Electrons at fillings 1/4, 2/5 and 4/5 of the lowest Landau level, above a metal gate

Spin-polarized electrons on the infinite plane are confined to the lowest Landau level, with ν particles per flux quantum. Lengths are in magnetic lengths ℓ, and energies in e²/ℓ. A metal plane at distance 2 gives each charge an opposite image. The pair potential is v(r) = 1/r − 1/√(r² + 16), with transform v̂(k) = 2π(1 − exp(−4k))/k. We bound ε, the least interaction energy per particle less the uniform mean field, in this projected model.

Bounds are rounded outwards: lower ones and their terms down, and upper ones (the trial states' energies) up. Gaps and percentages come from the printed numbers.

The guiding centres Rⱼ have a structure factor s = ⟨|Σⱼ exp(ik·Rⱼ)|²⟩/N ≥ 0, averaged over angles and without the mean density's peak. Write x = k² and [f] = ∫s f exp(−x/2) dx. A particle has on average aₘ = 2ν − 2(−1)ᵐ + [Lₘ] ≥ 0 partners of relative angular momentum m, with Laguerre's Lₘ(x). The statistics make aₘ = 0 for even m. Pairs of holes can't be negative in number either, so aₘ ≥ 8 − 4/ν for odd m. With U = v̂/(4π), ε = ε₀ + [U]/2, where ε₀ = −½∫U exp(−x/2) dx = −0.508331, rounded down. Since s ≥ 0, any W ≤ U has [W] ≤ [U]. A certificate is a W whose moment the constraints bound from below. Interval arithmetic proves each inequality for all x > 0.

Those are the pair constraints. For three-fermion operators O, ⟨O†O + OO†⟩ ≥ 0 gives matrix conditions on the same unknowns. T2 is for a pair with odd m and a hole with angular momentum j about it, up to some m + j. Its diagonal is aₘ/4 + [ψ] ≥ 1, where ψ = 2(i!/(i + l)!) xˡ Lᵢ⁽ˡ⁾(x)² exp(−x/2), i = min(m, j) and l = |m − j|. T1 is for three particles, up to some total angular momentum, and starts with 3a₁ + a₃ ≥ 16 − 16/(3ν).

ν = 1/4. Use T2 for m = 1 and j = 2, with ψ = x(2 − x)² exp(−x/2).
W = 0.459L₀ + 0.0895L₁ + 0.017L₂ + 0.002L₃ + 0.014ψ = 0.5675 − 0.1295x + 0.023x²/2 − 0.002x³/6 + 0.014ψ ≤ U

x | 0.5 | 1 | 2 | 4 | 7.2 | 11.8 | 15
U | 0.6653 | 0.4908 | 0.3523 | 0.2499 | 0.1863 | 0.1456 | 0.1291
W | 0.5178 | 0.4577 | 0.3518 | 0.2425 | 0.1813 | 0.1364 | 0.1071

So [W] = 0.783 − 1.135ν + 0.086a₁ + 0.002a₃ + 0.014(a₁/4 + [ψ] − 1), and ε ≥ −0.50834 + 0.24962 = −0.25872.

ν = 2/5.
W = 0.4425L₀ + 0.075L₁ + 0.0185L₂ + 0.0047L₃ = 0.5407 − 0.1261x + 0.0326x²/2 − 0.0047x³/6 ≤ U

x | 0.5 | 1 | 2 | 2.8 | 4 | 7.2 | 10 | 15
U | 0.6653 | 0.4908 | 0.3523 | 0.2984 | 0.2499 | 0.1863 | 0.1581 | 0.1291
W | 0.4816 | 0.4301 | 0.3474 | 0.2982 | 0.2470 | 0.1854 | 0.1264 | −0.3271

So [W] ≥ 0.34257 + 0.0609a₁ + 0.0047(3a₁ + a₃ − 8/3), and ε ≥ −0.50834 + 0.17128 = −0.33706.

ν = 4/5.
W = 0.487L₀ + 0.103L₁ + 0.03L₂ + 0.009L₃ = 0.629 − 0.19x + 0.057x²/2 − 0.009x³/6 ≤ U

x | 0.5 | 1 | 1.8 | 4 | 7.6 | 10 | 15
U | 0.6653 | 0.4908 | 0.3709 | 0.2499 | 0.1814 | 0.1581 | 0.1291
W | 0.5409 | 0.4660 | 0.3706 | 0.2290 | 0.1727 | 0.0790 | −0.8710

So [W] = 0.1396 + 0.103(a₁ − 3) + 0.009(a₃ − 3), and ε ≥ −0.508331 + 0.069800 = −0.438531.

Upper bounds come from Hartree–Fock states. Uniform occupation gives νε₀, and each density wave adds its direct energy less its exchange.

State | ν = 1/4 | ν = 2/5 | ν = 4/5
uniform occupation | −0.1270 | −0.2033 | −0.40666
stripes | −0.2129 (period 4.5) | −0.2840 (period 4.1) | −0.42725 (period 4.8)
triangular Wigner crystal | −0.2383 | −0.2991 | −0.43369 (of holes)
triangular crystal of 2-particle bubbles | −0.1816 | −0.2777 | −0.41589 (of holes)

Optimized lower bounds follow, first from the pair constraints up to a given m, and last with one group of them left out.

Constraints | ν = 1/4 | ν = 2/5 | ν = 4/5 | Time
s ≥ 0 alone | −0.5084 | −0.5084 | −0.50834 | –
m ≤ 1 | −0.2791 | −0.3442 | −0.44520 | 0.03 s
m ≤ 3 | −0.2588 | −0.3402 | −0.43826 | 0.04 s
m ≤ 5 | −0.2561 | −0.3385 | −0.43671 | 0.07 s
m ≤ 7 | −0.2561 | −0.3385 | −0.43645 | 0.07 s
m ≤ 11 | −0.2558 | −0.3378 | −0.43645 | 0.1 s
m ≤ 15 | −0.2556 | −0.3378 | −0.43641 | 0.1 s
m ≤ 19 | −0.2555 | −0.3378 | −0.43638 | 0.1 s
pairs and T1 to 15 | −0.2555 | −0.3358 | −0.43638 | 0.2 s
pairs and T2 to 4 | −0.2555 | −0.3378 | −0.43638 | 0.1 s
pairs and T2 to 10 | −0.2545 | −0.3299 | −0.43630 | 0.4 s
pairs and T1 to 15 and T2 to 16 | −0.2521 | −0.3287 | −0.43606 | 1.6 s
m ≤ 19 without the statistics' zeros | −0.2558 | −0.3400 | −0.43641 | –
m ≤ 19 without aₘ ≥ 0 | −0.3148 | −0.3535 | −0.43638 | –
m ≤ 19 without hole pairs | – | – | −0.45672 | –

With gaps relative to the best trial state's gain over uniform occupation:
At ν = 1/4, −0.2521 ≤ ε ≤ −0.2383 (12%); T1 and T2 close 20% of the gap that pairs leave.
At ν = 2/5, −0.3287 ≤ ε ≤ −0.2991 (31%); T1 and T2 close 24% of the gap that pairs leave.
At ν = 4/5, −0.43606 ≤ ε ≤ −0.43369 (8.8%); T1 and T2 close 12% of the gap that pairs leave.

The first amplitudes at the relaxations' optima are uncertified, and 0 means under 0.0005.

m | 1 | 3 | 5 | 7
pseudopotential Vₘ | 0.235 | 0.0963 | 0.0566 | 0.0384
ν = 1/4: aₘ with pair constraints | 0 | 0 | 0.60 | 5.27
with T1 and T2 | 0 | 0 | 2.32 | 1.00
in the best trial state | 0.06 | 0.54 | 1.42 | 1.78
ν = 2/5: aₘ with pair constraints | 0 | 2.04 | 4.31 | 0.15
with T1 and T2 | 0.06 | 2.99 | 1.75 | 0.74
in the best trial state | 0.58 | 2.01 | 2.11 | 1.28
ν = 4/5: aₘ with pair constraints | 3.00 | 3.00 | 3.00 | 3.21
with T1 and T2 | 3.00 | 3.00 | 3.08 | 3.29
in the best trial state | 3.00 | 3.04 | 3.18 | 3.35